When does the well r²e^(−r) + 4e^(−2r) first bind in the s wave? Pointwise and averaged bounds

Take H = −∇² − g v(r) (ħ = 1, mass ½) in the continuum in three dimensions, with v(r) = r²e^(−r) + 4e^(−2r). Bound states with ℓ = 0 appear at g = g₁, g₂, …. Write the radial function at zero energy as f/r, and bound g₁ by iterating from f₀ = 1 − e^(−r). Compare the start 1 − e^(−3r), and the case of v multiplied by e^(−r).

Bounds are rounded outwards (lower ones down, upper ones up), and Temple's parameter ρ is rounded down. Errors and gaps come from the printed numbers.

Let h = Gf be the bounded solution of −h″ = v f with h(0) = 0. G has a positive kernel and eigenvalues 1/gⱼ, so g₁ lies between the extremes of f/Gf for any positive f (Collatz–Wielandt). Put fₙ₊₁ = Gfₙ.

v f₀ = r²e^(−r) + (4 − r²)e^(−2r) − 4e^(−3r)
f₁ = 445/72 − (6 + 4r + r²)e^(−r) − (5/8 − r/2 − r²/4)e^(−2r) + 4e^(−3r)/9
f₀/f₁ has its minimum 1/(445/72) = 72/445 ≈ 0.16180 at r = ∞, and has its maximum, from the slopes, 1/(29/12) = 12/29 ≈ 0.41379 at r = 0.
v f₁ = 445r²e^(−r)/72 + (445/18 − 6r² − 4r³ − r⁴)e^(−2r) − (24 + 16r + 37r²/8 − r³/2 − r⁴/4)e^(−3r) − (5/2 − 2r − 13r²/9)e^(−4r) + 16e^(−5r)/9
f₂ = 24919121/777600 − (445/12 + 445r/18 + 445r²/72)e^(−r) + (17/18 + 21r/2 + 27r²/4 + 2r³ + r⁴/4)e^(−2r) + (3989/972 + 365r/162 + 7r²/24 − 7r³/54 − r⁴/36)e^(−3r) + (23/384 − 31r/144 − 13r²/144)e^(−4r) − 16e^(−5r)/225
f₁/f₂ has its minimum (445/72)/(24919121/777600) = 4806000/24919121 ≈ 0.19286 at r = ∞, and has its maximum, from the slopes, (29/12)/(140153/12960) = 31320/140153 ≈ 0.22347 at r = 0. Then f₃ and f₄ are found in the same way, but not written out.

G is symmetric, so aᵢ₊ⱼ = ∫₀^∞ v fᵢ fⱼ dr depends only on i + j, and each aₖ/aₖ₊₁ is a Rayleigh quotient above g₁.
a₀ = 2 + 2 − 1/2 − 8/3 + 2/27 + 1 = 103/54 ≈ 1.907407
a₁ = 47150797/5184000 ≈ 9.095447, a₀/a₁ = 9888000/47150797 ≈ 0.2097101
a₂ ≈ 45.07264, a₁/a₂ ≈ 0.2017953
a₃ ≈ 224.7479, a₂/a₃ ≈ 0.2005475
a₄ ≈ 1121.804, a₃/a₄ ≈ 0.2003451

Temple's inequality needs a number ρ ≤ g₂. Here Tr G = ∫ r v dr = 7, so g₁ ≤ a₁/a₂ ≤ 0.2018 gives g₂ ≥ 1/(7 − 1/0.2018) ≥ 0.489. With ρ = 0.489, g₁ ≥ (ρaₖ₊₁ − aₖ)/(ρaₖ₊₂ − aₖ₊₁) if the numerator is positive, and k = 0 gives about 2.54027/12.9451. The row for fₙ gives the extremes of fₙ₋₁/fₙ, and then Temple's lower and Rayleigh's upper bound from the unrounded moments up to a₂ₙ, each pair with its relative gap.

iterate | least ratio | greatest | gap/g₁ | Temple | Rayleigh | gap/g₁
f₁ | 0.161 | 0.414 | 126% | 0.1962 | 0.2018 | 2.8%
f₂ | 0.1928 | 0.224 | 16% | 0.20020 | 0.200346 | 0.073%
f₃ | 0.1989 | 0.2037 | 2.4% | 0.2003024 | 0.2003064 | 0.0020%
f₄ | 0.20007 | 0.20083 | 0.38% | 0.200305139 | 0.200305246 | 0.000053%

A validated node count gives 0.2003052149 < g₁ < 0.2003052150, and g₂ ≈ 1.205. Measured from the middle of that interval, the last step divided the least ratio's error by 6.0 and Rayleigh's by 38. Knowing g₂ ≥ 1.2 would raise Temple's bound at f₂ to 0.20030454, and cut its error from 0.053% to 0.00034%.

Starting instead from f₀ = 1 − e^(−3r):
v f₀ = r²e^(−r) + 4e^(−2r) − r²e^(−4r) − 4e^(−5r)
f₁ = 21813/3200 − (6 + 4r + r²)e^(−r) − e^(−2r) + (3/128 + r/16 + r²/16)e^(−4r) + 4e^(−5r)/25
f₀/f₁ has its minimum 1/(21813/3200) = 3200/21813 ≈ 0.14670 at r = ∞, and has its maximum, from the slopes, 3/(507/160) = 160/169 ≈ 0.94675 at r = 0. Then f₂ is found in the same way, but not written out.
a₀ = 2 + 2 − 1/16 − 8/5 + 2/343 + 1/2 = 78021/27440 ≈ 2.843331
a₁ ≈ 11.946476, a₀/a₁ ≈ 0.2380058
a₂ ≈ 58.144974, a₁/a₂ ≈ 0.2054602
So a₁/a₂ gives g₁ ≤ 0.2055, an error of 2.6% instead of 0.75%, and f₁/f₂ lies between 0.188 and 0.254, a gap of 33% instead of 16%.

For v multiplied by e^(−r), from f₀ = 1 − e^(−r):
v f₀ = r²e^(−2r) + (4 − r²)e^(−3r) − 4e^(−4r)
f₁ = 107/216 − (3/8 + r/2 + r²/4)e^(−2r) − (10/27 − 4r/27 − r²/9)e^(−3r) + e^(−4r)/4
f₀/f₁ has an interior minimum just above 1.818 at r ≈ 0.47, and has its maximum 1/(107/216) = 216/107 ≈ 2.0187 at r = ∞. Then f₂ is found in the same way, but not written out.
a₀ = 1/4 + 4/3 − 4/27 − 2 + 1/32 + 4/5 = 1151/4320 ≈ 0.2664352
a₁ ≈ 0.14259182, a₀/a₁ ≈ 1.868517
a₂ ≈ 0.076356982, a₁/a₂ ≈ 1.867437
a₃ ≈ 0.040893010, a₂/a₃ ≈ 1.867238
a₄ ≈ 0.021900752, a₃/a₄ ≈ 1.867197
Tr G = 59/72 ≈ 0.81944 and g₁ ≤ a₁/a₂ ≤ 1.868 allow ρ = 3.51. Temple's quotient at f₂ is about 0.06717748/0.03597863, so the moments give 1.867149 ≤ g₁ ≤ 1.867197, while f₁/f₂ lies between 1.855 and 1.885. These gaps are 0.0026% and 1.6% of the node count's g₁ ≈ 1.86718.